A moment bootstrap for the t–J model on the breathing kagome lattice at n = 1/2

Spin-½ electrons move on an infinite two-dimensional lattice with sites A, B and C in each cell, and the operators c are projected so that no site is doubly occupied. Each cell's bonds, with the far end's cell offset in brackets, are of two types:
  α (up triangles): A–B, A–C, B–C, with t = −1, J = 2
  β (down triangles): B–A(1,0), C–A(0,1), B–C(1,−1), with t = −0.5, J = 0.5
Each site has four bonds.

  H = Σ_bonds [−t T_ij + J(S_i·S_j − (1/4) n_i n_j)],

with T_ij = Σ_σ (c†_iσ c_jσ + h.c.), n_i = n_i↑ + n_i↓ and S_i the spin at i. There are n = 1/2 electrons per site, or 3/2 per cell, and e is the ground-state energy per site. Which families of operators raise the lower bound on e most?

Bounds on e are rounded outwards (lower ones down, upper ones up), and a tiny safety margin can shift even round values. Gaps and percentages come from the rounded bounds.

For any operators O_a, the matrix ⟨O_a† O_b⟩ is positive semidefinite. The expectation values (moments) of a ground state averaged over the symmetries of H obey this. So the least energy of all symmetric moments that do, and that have the given density, is a lower bound, which a sum of squares certifies. Sites are named by position, so B10 is site B of cell (1,0). The equation of motion
  [c↑(A11), H] = 0.5 [c↑(B01) + c↑(C10)] + [c↑(B11) + c↑(C11)] − 0.125 [n(B01) + n(C10)] c↑(A11) + 0.25([S(B01) + S(C10)]·σ c(A11))↑ − 0.25 n(A11) [c↑(B01) + c↑(C10)] + 0.5(S(A11)·σ [c(B01) + c(C10)])↑ − 0.5 [n(B11) + n(C11)] c↑(A11) + ([S(B11) + S(C11)]·σ c(A11))↑ − 0.5 n(A11) [c↑(B11) + c↑(C11)] + (S(A11)·σ [c(B11) + c(C11)])↑
suggests which O to try, with σ the Pauli matrices.

Positive density matrices on single bonds, kept throughout, give e ≥ −1.5001. At that optimum the amplitudes g = ⟨c†_i↑ c_j↑⟩ around a site have Σg² = 2 × 0.044² + 2 × 0.250² ≈ 0.129, within Pauli's limit ⟨n↑⟩(1 − ⟨n↑⟩) = 0.250 × 0.750 ≈ 0.188. Operators are taken from windows: those of radius 0 to 5, counted in bonds, around the site A00 hold 1, 5, 13, 27, 45 and 67 sites. Taking as O every c_i and c†_i in the largest window gives −1.3751. That optimum has Σg² = 2 × 0.012² + 2 × 0.125² ≈ 0.032. The site is empty, spin up or spin down with probabilities 0.500, 0.250 and 0.250, and Cauchy–Schwarz limits Σg² to 0.500 × 0.250 ≈ 0.125.

Upper bounds come from trial states. Uncorrelated sites, filled at random, have energy −0.15625. A Fermi sea with one fixed spin direction on each site (a net spin of 0.25 per site) gives e ≤ −0.6623. Separate strips holding 5/6 of the bonds, in matrix-product states of bond dimension 120, give e ≤ −0.8503. A gap is the distance from a lower bound to −0.8503, relative to the energy −0.15625 + 0.8503 ≈ 0.6941 gained over the uncorrelated sites.

Each round now tries every remaining family and keeps the best. One-site operators fill the window of radius 2, and the others that of radius 1, which has 6 bonds. Here a pair i, j is a bond; a triple i, j, k is any three connected sites; l is two bonds from i; ñ_i = n_i − 2/3. Adjoints and all spin components are included. The 5-site ρ is the density matrix of the sites A00 B00 C00 A01 B01. A ground state also has ⟨[H, O]⟩ = 0, which is tried for number-conserving O of low degree whose equation needs no new moments. Trials above a size limit were skipped. Each entry is the rise of the rounded lower bound, in percent of the distance 0.5248 from −1.3751 to the upper bound, and 0 stands for anything under 0.05.
family | new moments at first | round 1 | round 2 | round 3 | round 4 | round 5
{n_i, S_i, c†_i c_j} | 80 | 57.8 | 4.6 | 1.5 | 0.6 | 0.1
c_i c_j | 14 | 0 | 0 | 0 | 1.3 | 0.5
ñ_i c_j | 172 | 2.1 | 1.4 | 1.5 | kept | kept
S_i c_j | 186 | 65.9 | 6.9 | kept | kept | kept
S_i S_j | 15 | 0 | 0 | 0 | 0 | 0
c†_i c_j c_k | 979 | 0.6 | 4.3 | not tried | not tried | not tried
ñ_i ñ_j c_k | 492 | 4.5 | 0.4 | 1.0 | 1.4 | kept
c_i c_l | 12 | 0 | 0 | 0 | 0 | 0
S_i c_l | 264 | 0 | 0.1 | 0.4 | 0.6 | not tried
S_i S_l | 9 | 0 | 0 | 0 | 0 | 0
5-site ρ | 539 | 69.8 | kept | kept | kept | kept
⟨[H, O]⟩ = 0 | 0 | no equations | no equations | no equations | 0.1 | 0
Once 5-site ρ is in, the gain from c†_i c_j c_k grows from 0.6% to 4.3%. Once ñ_i c_j is in, the gain from c_i c_j grows from 0% to 1.3%. Most of what S_i c_j offered in round 1 is also supplied by 5-site ρ. Most of what {n_i, S_i, c†_i c_j} offered in round 1 is also supplied by 5-site ρ.

In the ladder each row adds to those above it. The last columns are some uncertified means at one optimum. Sums and limits use their unrounded values.
added | moments | largest matrix | seconds for this solve alone | lower bound | gap | T_ij on α | S_i·S_j on α | n_i n_j on α | T_ij on β | S_i·S_j on β | Σg² | its Cauchy–Schwarz limit
bonds only | 7 | 2 | <0.1 | −1.5001 | 94% | −0.176 | −0.309 | 0.412 | −1.000 | 0.000 | 0.129 | 0.125
c_i | 75 | 67 | 0.1 | −1.3751 | 76% | −0.050 | −0.356 | 0.475 | −0.500 | −0.188 | 0.032 | 0.125
5-site ρ | 614 | 67 | 0.7 | −1.0089 | 23% | −0.293 | −0.145 | 0.221 | −0.497 | −0.085 | 0.042 | 0.125
S_i c_j | 767 | 79 | 0.9 | −0.9729 | 18% | −0.296 | −0.148 | 0.212 | −0.457 | −0.047 | 0.037 | 0.125
ñ_i c_j | 924 | 91 | 1 | −0.9648 | 16% | −0.291 | −0.154 | 0.213 | −0.442 | −0.032 | 0.035 | 0.125
ñ_i ñ_j c_k | 1385 | 109 | 3 | −0.9577 | 15% | −0.291 | −0.154 | 0.210 | −0.429 | −0.034 | 0.034 | 0.125
c_i c_j | 1389 | 109 | 3 | −0.9551 | 15% | −0.291 | −0.155 | 0.211 | −0.417 | −0.031 | 0.032 | 0.125
A spin with four neighbours has Σ_j S_i·S_j ≥ −1.5. In the row 'c_i', a site holds a spin with probability 0.500, which allows −0.750, yet the sum is −1.088. The later rows respect this to 0.01.

From the bound −0.9551 after round 5, leaving out S_i c_j costs 0.0252; c_i costs 0.0204; ñ_i c_j costs 0.0092; 5-site ρ costs 0.0073; ñ_i ñ_j c_k costs 0.0031; c_i c_j costs 0.0026.

The gap 0.1048 of the best bound splits among the terms of H by the difference of their uncertified means:
term | coefficient per site | mean in the bound | in the best trial state | part of the gap
T_ij on α bonds | 1 | −0.2914 | −0.2818 | 0.010
S_i·S_j on α bonds | 2 | −0.1549 | −0.1489 | 0.012
n_i n_j on α bonds | −0.5 | 0.2106 | 0.2178 | −0.004
T_ij on β bonds | 0.5 | −0.4168 | −0.2661 | 0.075
S_i·S_j on β bonds | 0.5 | −0.0315 | −0.0065 | 0.013
n_i n_j on β bonds | −0.125 | 0.1963 | 0.2046 | −0.001

Result: −0.9551 ≤ e ≤ −0.8503, a gap of 15%. The best mean-field energy found, −0.6623, is too high by 0.1880 to 0.2928.